Lower bounds from smaller clusters, for charges (−1, +5, −1, −1, −2) of masses (3, 2, 1.5, 1.5, 1) in a plane

Five point charges move in a continuous plane, with H = Σ pᵢ²/2mᵢ + Σᵢ<ⱼ qᵢqⱼ/rᵢⱼ and ħ = 1. Particles 1 to 5 have charges −1, +5, −1, −1, −2 and masses 3, 2, 1.5, 1.5, 1. E is the bottom of the spectrum, at zero total momentum, with identical particles symmetric in space. Labels such as 12 name groups of particles. Bound E by splitting H.

Bounds are rounded outwards (lower ones down, upper ones up). Gaps, and percentages of them, come from the printed numbers.

If H is split into pieces, E is at least the sum of their ground energies. An attraction −g/r with kinetic energy νk²/2, where the momentum k is conjugate to the separation, has the ground energy −2g²/ν. An isolated pair has ν = 1/mᵢ + 1/mⱼ:
attracting pairs | g | ν | energy alone
12 | 5 | 5/6 | −60
23, 24 | 5 | 7/6 | −300/7
25 | 10 | 1.5 | −400/3

Drop the repulsions (13, 14, 15, 34, 35, 45) and divide each particle's kinetic energy equally among its attractions. Rounded down, the pairs get ν₁₂ = 11/24; ν₂₃ = ν₂₄ = 19/24; ν₂₅ = 1.125, so E ≥ −2[25/(11/24) + 2 × 25/(19/24) + 100/1.125] ≥ −413.19. Better, particle 2 gives 0.56 to 12 and 0.44 to 25. Then ν₁₂ = 0.6133; ν₂₃ = ν₂₄ = 2/3; ν₂₅ = 1.22, and E ≥ −2[25/0.6133 + 2 × 25/(2/3) + 100/1.22] ≥ −395.47.

At zero total momentum p₁ can be eliminated, and any combination Σcₙpₙ with cⱼ − cᵢ = 1 (and c₁ = 0) is conjugate to the separation of i and j. A semidefinite program picks
k₁₂ = p₂ + 0.67p₃ + 0.67p₄ + 0.782p₅, ν₁₂ = 0.71
k₂₃ = −0.17p₂ + 0.83p₃ + 0.009p₄ − 0.055p₅, ν₂₃ = 0.987
k₂₄ = −0.17p₂ + 0.009p₃ + 0.83p₄ − 0.055p₅, ν₂₄ = 0.987
k₂₅ = −0.213p₂ + 0.006p₃ + 0.006p₄ + 0.787p₅, ν₂₅ = 1.438
To three decimals, Σνk² is 0.832p₂² + 0.999p₃² + 0.999p₄² + 1.331p₅² + 0.666p₂·p₃ + 0.666p₂·p₄ + 0.665p₂·p₅ + 0.667p₃·p₄ + 0.666p₃·p₅ + 0.666p₄·p₅, and twice the kinetic energy is 0.833p₂² + p₃² + p₄² + 1.333p₅² + 0.667p₂·p₃ + 0.667p₂·p₄ + 0.667p₂·p₅ + 0.667p₃·p₄ + 0.667p₃·p₅ + 0.667p₄·p₅. Unrounded, the latter minus the former is positive semidefinite. So E ≥ −2[25/0.71 + 2 × 25/0.987 + 100/1.438] ≥ −310.83.

A triple can also keep part of a repulsion. Each takes a positive part of the kinetic form, which fixes its three ν (rounded here, with their shares of the isolated values; the rest of each is spent in triples that lack that pair). Its energy is at least inf (hφ)/φ for its Hamiltonian h and any φ > 0 (Barta). Here log φ is a polynomial of 255 terms in compactified distances, and Bernstein expansions verify the infimum. With optimized shares:
123 (and likewise 124): potential −1.175/r₁₂ − 1.45/r₂₃ + 1/r₁₃, with ν₁₂ = 0.1987 (24%), ν₂₃ = 0.3413 (29%), ν₁₃ = 0.1781 (18%). Its pair 12 alone would have −13.90, and the triple is above −17.526.
125: potential −2.65/r₁₂ − 4.2/r₂₅ + 2/r₁₅, with ν₁₂ = 0.3973 (48%), ν₂₅ = 0.6214 (41%), ν₁₅ = 0.4218 (32%). Its pair 25 alone would have −56.78, and the triple is above −67.291.
234: potential −1.1/r₂₃ − 1.1/r₂₄ + 1/r₃₄, with ν₂₃ = 0.2635 (23%), ν₂₄ = 0.2635 (23%), ν₃₄ = 0.2100 (16%). Its pair 23 alone would have −9.184, and the triple is above −10.995.
235 (and likewise 245): potential −2.45/r₂₃ − 2.9/r₂₅ + 2/r₃₅, with ν₂₃ = 0.4775 (41%), ν₂₅ = 0.4356 (29%), ν₃₅ = 0.4443 (27%). Its pair 25 alone would have −38.61, and the triple is above −42.756.
So E ≥ −2 × 17.526 − 67.291 − 10.995 − 2 × 42.756 ≥ −198.85.

From above, 300 correlated Gaussians give E ≤ −190.85, in ball arithmetic. Relative to that energy:
pieces | E ≥ | gap | seconds
pairs, equal shares | −413.19 | 116% | –
pairs, tuned shares | −395.47 | 107% | –
pairs, mixed momenta | −310.83 | 63% | 0.03
triples | −198.85 | 4.2% | 140
Thus −198.85 ≤ E ≤ −190.85, from the row for triples. Triples close 93% of the gap that pairs leave.

The rest is uncertified. The triples' own trial energies add up to −197.05, so up to about 23% of their gap comes from bounding them, and the rest from the splitting. With the repulsions dropped, the best triples would give about −307. In the Gaussian state the repulsion is 17.2 (13, 14), 26.4 (15), 6.29 (34) and 34.7 (35, 45), or 71% of the pairs' gap of 119.98. Each triple's mean in that state exceeds its bound. The last column is the loss, relative to |E|, of the best splitting without that triple and its copies.
triple | mean | excess, over all copies | loss without it
123 (×2) | −16.513 | 2.026 | 9.9%
125 | −65.326 | 1.965 | 15%
234 | −10.097 | 0.898 | 3.4%
235 (×2) | −41.202 | 3.108 | 21%

The relaxations' optimal ⟨1/r⟩, beside the Gaussian state's:
pairs | coupling | pairs' optimum | triples' optimum | Gaussians
12 | −5 | 28.2 | 21 | 20.9
13, 14 | +1 | dropped | 7.9 | 8.59
15 | +2 | dropped | 12 | 13.2
23, 24 | −5 | 20.3 | 12 | 11.6
25 | −10 | 27.8 | 24 | 24.6
34 | +1 | dropped | 5.6 | 6.29
35, 45 | +2 | dropped | 8.0 | 8.68